Moment bounds for a square of two-orbital ions with eight electrons

The cluster has eight orbitals and eight electrons, with model parameters in eV:
- ions A, B, C and D: orbitals a and b at ε = 0, with b raised by 0.5; U = 5, J = 0.8
Each atom has Σ εᵢnᵢ + U Σ nᵢ↑nᵢ↓, plus Kanamori's (U − 5J/2)nᵢnⱼ − 2J Sᵢ·Sⱼ + J(c†ᵢ↑c†ᵢ↓cⱼ↓cⱼ↑ + h.c.) for each pair of its orbitals. The hopping −t Σσ (c†ᵢσ cⱼσ + h.c.) has t = 0.2 for A(a)–B(a), B(a)–C(a), C(a)–D(a) and A(a)–D(a).

E(S) is this finite model's lowest energy with total spin S, measured from 12.4 eV, the rounded minimum without hopping. Do high-degree operators on single atoms or bilinears between atoms give the better lower bound?

Bounds are rounded outwards (lower ones down, upper ones up, after a tiny safety margin that can shift even round values). Gaps and percentages come from the printed numbers.

Writing n(s) for n electrons with spin s, the interacting atoms have these lowest energies at and near their fillings:
- A, B, C and D: 1(1/2) at 0; 2(0) at 4.557; 2(1) at 3.1; 3(1/2) at 11.5

Without hopping, a lowest state has 2(1) on A, 2(1) on B, 2(1) on C and 2(1) on D, at 3.1 + 3.1 + 3.1 + 3.1. With it, numerical eigenvectors give E(0) ≤ −0.06852, E(1) ≤ −0.06195, E(2) ≤ −0.04863, E(3) ≤ −0.0281 and E(4) ≤ 0.0001. For certified lower bounds we minimize ⟨H⟩ over symmetric moments that make ⟨X†Y⟩ positive semidefinite for X and Y in one list for the whole cluster, in a state annihilated by Σnᵢ − 8 and by the total Sᶻ − S and S⁺. The list always has 1, c, c† and the bilinears within each atom.

One route adds the bilinears between atoms, which gives the D, Q and G conditions. The other makes each interacting atom's density matrix positive, and adds the spin-½ parts of its cubic operators c†cc and quintic ones c†c†ccc, with adjoints, in which just one orbital, a hopping one, appears an odd number of times. For example, with A's orbitals numbered in order, the commutator of c₁↑ with that atom's energy is 5n₁↓c₁↑ + 2.6n₂↑c₁↑ + 3.4n₂↓c₁↑ − 0.8S⁻₂c₁↓ + 0.8c†₁↓c₂↓c₂↑. Spin dressing adds Sᶻc↑ + S⁻c↓, with an ion's spin and another atom's hopping electron.

constraints | moments for each S | seconds | E(0) ≥ | E(1) ≥ | E(2) ≥ | gap/|E(0)|
atomic density matrices | 30, 53, 53 | 0.2 | −0.801 | −0.801 | −0.801 | 1069%
those + cubic | 58, 109, 109 | 0.4 | −0.0852 | −0.0792 | −0.0571 | 24%
those + cubic + quintic | 118, 229, 229 | 0.6 | −0.0821 | −0.0773 | −0.0571 | 20%
DQG | 50, 101, 101 | 0.7 | −0.0801 | −0.0715 | −0.0533 | 17%
DQG + atomic density matrices | 53, 106, 106 | 0.8 | −0.0801 | −0.0715 | −0.0533 | 17%
both routes | 133, 266, 266 | 1.3 | −0.0769 | −0.0705 | −0.0533 | 12%
both + spin dressing | 181, 370, 370 | 2.0 | −0.06860 | −0.06217 | −0.04888 | 0.12%

For the singlet, which hopping takes down to −0.0685 eV, the two routes do about equally well. The trial states put the triplet 6.57 meV above the singlet, and the table proves at least 6.35 meV. These are some uncertified optimal moments for S = 0, each rounded on its own, where a hop is Σσ (c†c + h.c.).

mean of | first row | with cubic | DQG | last row | trial state, symmetrized
electrons in A(a) | 1.000 | 1.000 | 1.000 | 1.000 | 1.000
electrons in A(b) | 1.000 | 1.000 | 1.000 | 1.000 | 1.000
spin squared on A | 2.000 | 1.990 | 1.990 | 1.993 | 1.993
hop A(a)–B(a) | 1.000 | 0.211 | 0.198 | 0.171 | 0.170
spin product of A and B | −0.667 | −0.663 | −1.490 | −1.493 | −1.493

Scaling every hopping changes the comparison as follows, leaving out rows with a trial energy above −0.005 eV.

S | factor | E(S) ≤ | with cubic | gap | DQG | gap
0 | 0.5 | −0.0172 | −0.0215 | 25% | −0.0202 | 17%
0 | 2 | −0.2690 | −0.3308 | 23% | −0.3098 | 15%
0 | 4 | −1.0055 | −1.199 | 19% | −1.111 | 10%
1 | 0.5 | −0.0155 | −0.0198 | 28% | −0.0180 | 16%
1 | 2 | −0.2461 | −0.3140 | 28% | −0.2818 | 15%
1 | 4 | −0.9483 | −1.170 | 23% | −1.052 | 11%
2 | 0.5 | −0.0120 | −0.0141 | 18% | −0.0133 | 11%
2 | 2 | −0.1983 | −0.2384 | 20% | −0.2184 | 10%
2 | 4 | −0.8218 | −1.003 | 22% | −0.8928 | 8.6%